Ground-state phase diagram of the hard-core lattice gas on the triangular lattice

The infinite triangular lattice consists of the integer points (x, y), with metric R² = x² + xy + y². Each site has an occupation n = 0 or 1, and H = Σ V nᵢnⱼ − Σ μ nᵢ, counting each pair once, with couplings labelled by symmetry class. No two particles may form a pair of class 1, 2 or 3.

class | R² | example | pairs per site
1 | 1 | (0,0) to (1,0) | 3
2 | 3 | (0,0) to (1,1) | 3
3 | 4 | (0,0) to (2,0) | 3
4 | 7 | (0,0) to (2,1) | 6
6 | 12 | (0,0) to (2,2) | 3

Bound the ground-state energy per site, E₀, for all real V₄, V₆ and μ.

With spatial averages θ = ⟨n⟩ and P = ⟨nᵢnⱼ⟩, the energy per site is E = −μθ + 6V₄P₄ + 3V₆P₆. An inequality that holds in every state of a small cluster can be averaged over all the cluster's symmetry images. That makes it a linear constraint on these moments in any configuration, periodic or not. Below, a, b, c, … are the values on a cluster's sites, in order, and brackets give the classes of their pairs.

On the 4-site cluster a (0,0), b (1,0), c (0,1), d (2,2) [ab, ac, bc excluded; bd, cd in class 4; ad in 6], the integer N = a+b+c−d has ⟨N⟩ = 2θ and ⟨N²⟩ = 4θ − 4P₄ − 2P₆, so N(N−1) ≥ 0 gives L₁ = θ − 2P₄ − P₆ ≥ 0.
On the 11-site cluster a (2,−1), b (0,0), c (1,0), d (2,0), e (3,0), f (0,1), g (1,1), k (2,1), l (0,2), m (1,2), o (2,2), add these lines, whose means follow the arrows:
  −(a + c + d + e + f + g + k + l + m) → −9θ
  al + am + ef + el → 4P₄
  −bo → −P₆
Over 23 allowed states the least sum is −1, so L₂ = 1 − 9θ + 4P₄ − P₆ ≥ 0.
On a (0,−1), b (1,−1), c (2,−1), d (−1,0), e (0,0), f (1,0), g (2,0), k (−1,1), l (0,1), m (1,1), o (2,1), p (−1,2), r (0,2), add:
  2a − (b + c + d + e + f + g + k + l + m + p + r) → −9θ
  ap + bp + br + cd + ck + cr + dm + dr + gk + gp − 2(ag + am) → 6P₄
  −3ao → −3P₆
  cp + dg − 2ar → 0, in a further class 5, with R² = 9
Over 39 allowed states the least sum is −1, so L₃ = 1 − 9θ + 6P₄ − 3P₆ ≥ 0.

These, with the obvious P₄ ≥ 0 and P₆ ≥ 0, enclose a polytope with 5 vertices. As E is linear, its least value at a vertex bounds E₀ from below.

vertex | k with Lₖ = 0 | θ | P₄ | P₆ | E
I | 1 | 0 | 0 | 0 | 0
II | 1, 2 | 1/7 | 1/14 | 0 | (3V₄ − μ)/7
III | 1, 2, 3 | 1/8 | 1/24 | 1/24 | (2V₄ + V₆ − μ)/8
IV | 2, 3 | 1/9 | 0 | 0 | −μ/9
V | 1, 3 | 1/12 | 0 | 1/12 | (3V₆ − μ)/12

Periodic structures realize these:
I: the empty lattice.
II: particles only where 2x − y ≡ 0 mod 7 (7-site √7×√7 cell).
III: particles only where 2x − y ≡ 0 mod 8 (8-site cell).
IV: particles only at (0,0), with periods (3,0), (0,3) (9-site 3×3 cell).
V: particles only at (0,0), with periods (2,2), (−2,4) (12-site 2√3×2√3 cell).

As all 5 are realized, the bound is always exact. A realized vertex is a ground state wherever no adjacent vertex (in brackets) is lower:
I: 3V₄ ≥ μ (II), μ ≤ 0 (IV), 3V₆ ≥ μ (V).
II: μ ≥ 3V₄ (I), 7V₆ + μ ≥ 10V₄ (III), 2μ ≥ 27V₄ (IV).
III: 10V₄ ≥ 7V₆ + μ (II), μ ≥ 18V₄ + 9V₆ (IV), 3V₆ + μ ≥ 6V₄ (V).
IV: μ ≥ 0 (I), 27V₄ ≥ 2μ (II), 18V₄ + 9V₆ ≥ μ (III), 9V₆ + μ ≥ 0 (V).
V: μ ≥ 3V₆ (I), 6V₄ ≥ 3V₆ + μ (III), 9V₆ + μ ≤ 0 (IV).

The last table starts from the box in which each moment has its own range, and admits the Lₖ by cluster size. It counts the region's vertices and those that a structure realizes. The searches whose results were kept took 0.2 s, with candidate clusters and inequalities already listed.

inequalities | vertices | realized | relative volume
none | 8 | 1 | 8370
up to 4 sites | 4 | 1 | 698
up to 11 sites | 4 | 3 | 1.11
up to 13 sites | 5 | 5 | 1.00